Weighted clusters for the spin-1/2 Heisenberg model in a field on the frustrated bilayer square lattice, J = (1, 1, 1), h = 2

Spins 1/2 sit on the infinite frustrated bilayer square lattice. Its 2D cell has two sites (A1, A2), and A1(1,0) is A1 shifted by (1,0) cells. Each cell's nine bonds form three symmetry classes:
class 1, J₁ = 1: A1–A1(1,0), A1–A1(0,1), A2–A2(1,0), A2–A2(0,1) (in a layer, making separate nets)
class 2, J₂ = 1: A1–A2 (rungs, making dimers)
class 3, J₃ = 1: A1–A2(1,0), A1–A2(−1,0), A1–A2(0,1), A1–A2(0,−1) (diagonals between the layers, making separate nets)
H = Σ J Sᵢ·Sⱼ − h Σ Sᶻᵢ counts each bond once, with h = 2 and ħ = 1. Bound the ground-state energy per site, e.

Bounds are rounded outwards (lower ones down, upper ones up), and a tiny safety margin can shift even round values. Gaps and percentages come from the printed numbers.

Let c₁, c₂, c₃ be the means of ⟨S·S⟩ over each class and m that of ⟨Sᶻ⟩ over the sites. Then e = 2c₁ + 0.5 c₂ + 2c₃ − 2m. Let each bond take the field (2/9)|J| from each end. One bond splits by its total Sᶻ, with levels −0.75, 0.25, 1/36, 17/36. Term by term, e ≥ −(9/2) × 0.75 = −3.3750.

Any state bounds e from above. These repeat a unit along the given cell vectors, perhaps with commuting or disjoint gates on top, so that interval arithmetic can evaluate them on the infinite lattice.
optimized unit | repeated by | e ≤
four unentangled spins | (1,1) (1,−1) | −1 + 10⁻⁶
four spins with 18 commuting gates exp(−iθSᶻSᶻ), one a bond, in local axes | (1,1) (1,−1) | −1.1160
one 16-site cluster | (2,−2) (1,3) | −1.0818
one 16-site cluster joined by four 4-site gates | (2,2) (2,−2) | −1.1170

For Anderson's cluster bound, spread one cell's total couplings, 4 for c₁, 1 for c₂, 4 for c₃ and −4 for m, over the matching terms in a cluster, to make an operator W. Averaged over its symmetry copies, ⟨W⟩ = 2e in the ground state, so e ≥ λ/2 for its lowest eigenvalue λ. The weights can be tuned, and other terms added with weights that cancel over equivalent places, since neither changes that average. These are six of 50 clusters tried with tuned weights, each the best trade-off of bound and simplicity in its size range, except V, picked as a weaker contrast:
I, a triangle with two of its 13 neighbours: A1, A2, A2(1,0), A2(0,1), A2(0,−1)
II, a triangle with four of its 13 neighbours: A1, A2, A2(1,0), A2(0,1), A2(0,−1), A1(0,1), A1(0,−1)
III, A1 with eight of its nine neighbours: A1, A1(1,0), A1(−1,0), A1(0,1), A1(0,−1), A2(1,0), A2(−1,0), A2(0,1), A2(0,−1)
IV, a class-2 bond with its eight neighbours: A1, A2, A1(1,0), A1(−1,0), A1(0,1), A1(0,−1), A2(1,0), A2(−1,0), A2(0,1), A2(0,−1)
V, a tetrahedron with eight of its twelve neighbours: A1, A2, A1(1,0), A2(1,0), A1(0,1), A1(0,−1), A2(0,1), A2(0,−1), A1(1,1), A1(1,−1), A2(1,1), A2(1,−1)
VI, A1 with its nine neighbours and four further sites: A1, A2, A1(1,0), A1(−1,0), A1(0,1), A1(0,−1), A2(1,0), A2(−1,0), A2(0,1), A2(0,−1), A1(1,1), A1(1,−1), A1(−1,1), A1(−1,−1)

The table has certified lower bounds on e, with the number of free weights in brackets. The gap is from a row's best bound to the best trial state's energy, relative to that energy's magnitude, 1.1170.
cluster | sites | bonds by class | equal weights | tuned weights | added pair terms | added three-site terms | gap | seconds
I | 5 | 3+1+3 | −1.7417 | −1.6282 (5) | −1.6282 (9) | −1.6282 (15) | 46% | 0.1
II | 7 | 5+3+5 | −1.7036 | −1.3736 (9) | −1.3620 (21) | −1.3573 (57) | 22% | 0.5
III | 9 | 4+4+4 | −1.9028 | −1.2348 (2) | −1.2348 (6) | −1.2348 (24) | 11% | 0.9
IV | 10 | 8+5+8 | −1.7251 | −1.2343 (2) | −1.2241 (4) | −1.2236 (8) | 9.5% | 2
V | 12 | 14+6+14 | −1.3169 | −1.2828 (6) | −1.2723 (16) | −1.2639 (54) | 13% | 6
VI | 14 | 16+5+16 | −1.3458 | −1.2260 (9) | −1.2106 (29) | not run | 8.4% | 12
On VI, tuned weights close 52% of the gap from −1.3458 and added pair terms 6.7%. The 10 sites of IV beat the 12 of V by 0.0403.

Number the sites of III from 1 to 9. Each row's terms share its weight evenly.
for | terms | equal weight | mean in a ground state of that W | tuned weight
c₁ | 1–2, 1–3, 1–4, 1–5 | 4 | −0.312 | 4
c₂ | 2–6, 3–7, 4–8, 5–9 | 1 | 0.250 | 1
c₃ | 1–6, 1–7, 1–8, 1–9 | 4 | −0.312 | 4
m | 1 | −4/9 | −0.389 | −2.22
m | 2, 3, 4, 5 | −16/9 | 0.486 | −0.89
m | 6, 7, 8, 9 | −16/9 | 0.486 | −0.89
Equal weights let m be −0.389 on site 1 but 0.486 on the equivalent site 6. Tuning gives these two terms the weights −2.2 and −0.22, and both means become 0.110 in a mixture of the tuned W's lowest states. For total Sᶻ = −1/2, 1/2, 3/2, 5/2, 7/2, W's lowest levels are −2.4499, −2.4693, −2.4696, −2.4439, −2.3801, and no other sector goes below the least of them. With these rounded weights, interval Cholesky factorization proves W ≥ −2.4697, so e ≥ −1.2349. The table's −1.2348 comes from a separate certificate, with the weights tuned to seven decimals.

The best lower bound is the table's entry for VI with added pair terms, whose certificate isn't printed. So −1.2106 ≤ e ≤ −1.1170, which is 0.1170 to 0.2106 below the unentangled state's −1. Diagonalizing 16 sites with periods (2,2) (2,−2) gives an uncertified −1.1875.
uncertified mean | optimum of cluster VI | best trial state | difference × coefficient in e
c₁ | −0.2860 | −0.2564 | 0.0592
c₂ | 0.2500 | 0.2500 | 0.0000
c₃ | −0.2859 | −0.2564 | 0.0590
m | 0.0959 | 0.1083 | −0.0248
The last column adds up to 0.0934, which differs from cluster VI's gap of 0.0936 owing to rounding.

Retuning cluster IV, without added terms, at other values of h gives these bounds, beside its uncertified means:
h | e ≥ | c₁ | c₂ | c₃ | m
0.5 | −1.1318 | −0.31 | 0.25 | −0.31 | 0.03
1 | −1.1521 | −0.31 | 0.25 | −0.31 | 0.05
1.5 | −1.1863 | −0.30 | 0.25 | −0.30 | 0.08
2.5 | −1.2941 | −0.27 | 0.25 | −0.27 | 0.13
3 | −1.3688 | −0.25 | 0.25 | −0.25 | 0.17
4 | −1.5611 | −0.22 | 0.25 | −0.22 | 0.20
Used as a trial state at another h, the original ground state has energy e + (−m)(h − 2), which can't be below that row's bound. Since e ≤ −1.1170, h = 4 gives m ≤ (−1.5611 + 1.1170)/(−2) ≤ 0.223 and h = 0.5 gives m ≥ (−1.1318 + 1.1170)/1.5 ≥ −0.010.